Is Seidl's plan optimal for two electrons with a softened Coulomb repulsion?

On a continuous line, the unit cells from x = 0 to 5 have constant densities ρ = A 0.2, B 0.2, C 0.2, D 0.45, E 0.95. Pairs at distance d repel with w = 1/√(d² + 2.25). V is the least mean repulsion of any plan, a joint distribution of the 2 positions with density ρ.

Bounds on V are rounded outwards (lower ones down, upper ones up), and percentages come from the printed numbers. Numbers after “at least” are rounded down, and those after “within” up, as is the constant κ.

With ∫xρ = 6.75 and ∫x²ρ ≈ 26.67, the mean d² of a pair is at most 2(26.67 − 45.56/2) = 7.78, which would need a fixed centre of mass. As w is falling and convex in d², V ≥ 0.315.

The running totals of ρ are 0.2, 0.4, 0.6, 1.05, 2. Seidl's plan puts particles where they reach t and t + 1, for t uniform in (0, 1), moving linearly through
t | positions | repulsion, at the unrounded positions
0 | 0, 3.89 | 0.240
0.05 | 0.25, 4 | 0.248
0.2 | 1, 4.16 | 0.286
0.4 | 2, 4.37 | 0.357
0.6 | 3, 4.58 | 0.459
1 | 3.89, 5 | 0.536
Integrating over t gives V ≤ 0.395584. The plan would be optimal if w were convex in d, but w is concave below d ≈ 1.06. The tangent at d = 1.91 stays under w down to 0, and using it on that stretch makes w convex and gives V ≥ 0.391643. The two differ because neighbours come within 1.12.

A plan on cell centres becomes a continuous one, with the same distances, when all particles slide together across their cells. This one gives V ≤ 0.4116:
probability | cells | d | repulsion, rounded
0.05 | AD | 3 | 0.2981
0.15 | AE | 4 | 0.2341
0.2 | BE | 3 | 0.2981
0.2 | CE | 2 | 0.4000
0.4 | DE | 1 | 0.5547

For a lower bound, take any plan and round each coordinate up or down at random, independently and without bias, to a mesh of spacing h. That adds a variance of h²/6 on average, so if w″ ≤ κ the repulsion rises by at most κh²/6 for each pair. Here w″ peaks at d² = 3.375, and κ = 0.06 suffices. Whatever the plan, each cell's weight goes equally to its ends, giving node occupations m. So for any potential u on the nodes, the rounded plan costs at least the mesh bound, Σmu + min(repulsion − Σu), minimized over all their configurations. For h = 1, with an optimal u rounded:
x = 0, 1, 2, 3, 4, 5: m = 0.1, 0.2, 0.2, 0.325, 0.7, 0.475; u = 0, 0.0641, 0.1659, 0.2779, 0.4326, 0.3206
Rounded down, Σmu is 0.59142 and the minimum is −0.19856, with particles at 1 and 4.

Finer meshes, with upper bounds from sliding plans across cells of side h (the best of which stands for V in gap/V), give
h | nodes | mesh bound | κh²/6, rounded up | V ≥ | V ≤ | gap/V | time
1 | 6 | 0.3928 | 0.0100 | 0.3828 | 0.4116 | 7.3% | <0.01 s
1/2 | 11 | 0.3943 | 0.0025 | 0.3918 | 0.4002 | 2.1% | <0.01 s
1/4 | 21 | 0.39488 | 0.00063 | 0.39425 | 0.39700 | 0.70% | <0.01 s
1/8 | 41 | 0.39557 | 0.00016 | 0.39541 | 0.39579 | 0.096% | <0.01 s
1/16 | 81 | 0.395573 | 0.000040 | 0.395533 | 0.395647 | 0.029% | 0.02 s
1/32 | 161 | 0.395574 | 0.000010 | 0.395564 | 0.395605 | 0.010% | 0.04 s

The best of these bounds are 0.395564 ≤ V ≤ 0.395584, so Seidl's plan is within 0.0051%, but not proved optimal. Changing the range in w = 1/√(d² + s), and taking the better of the mesh h = 1/16 and the bounds from Seidl's plan:
s | V ≥ | V ≤ | Seidl's plan | which is
0.25 | 0.5078 | 0.5079 | 0.5079 | optimal, as the tangent at d = 0.64 leaves w unchanged at all its distances
1 | 0.45316 | 0.45331 | 0.45331 | within 0.034%, but not proved optimal
6.25 | 0.301464 | 0.301508 | 0.303563 | too high by at least 0.68%
20.25 | 0.19619 | 0.19621 | 0.19861 | too high by at least 1.2%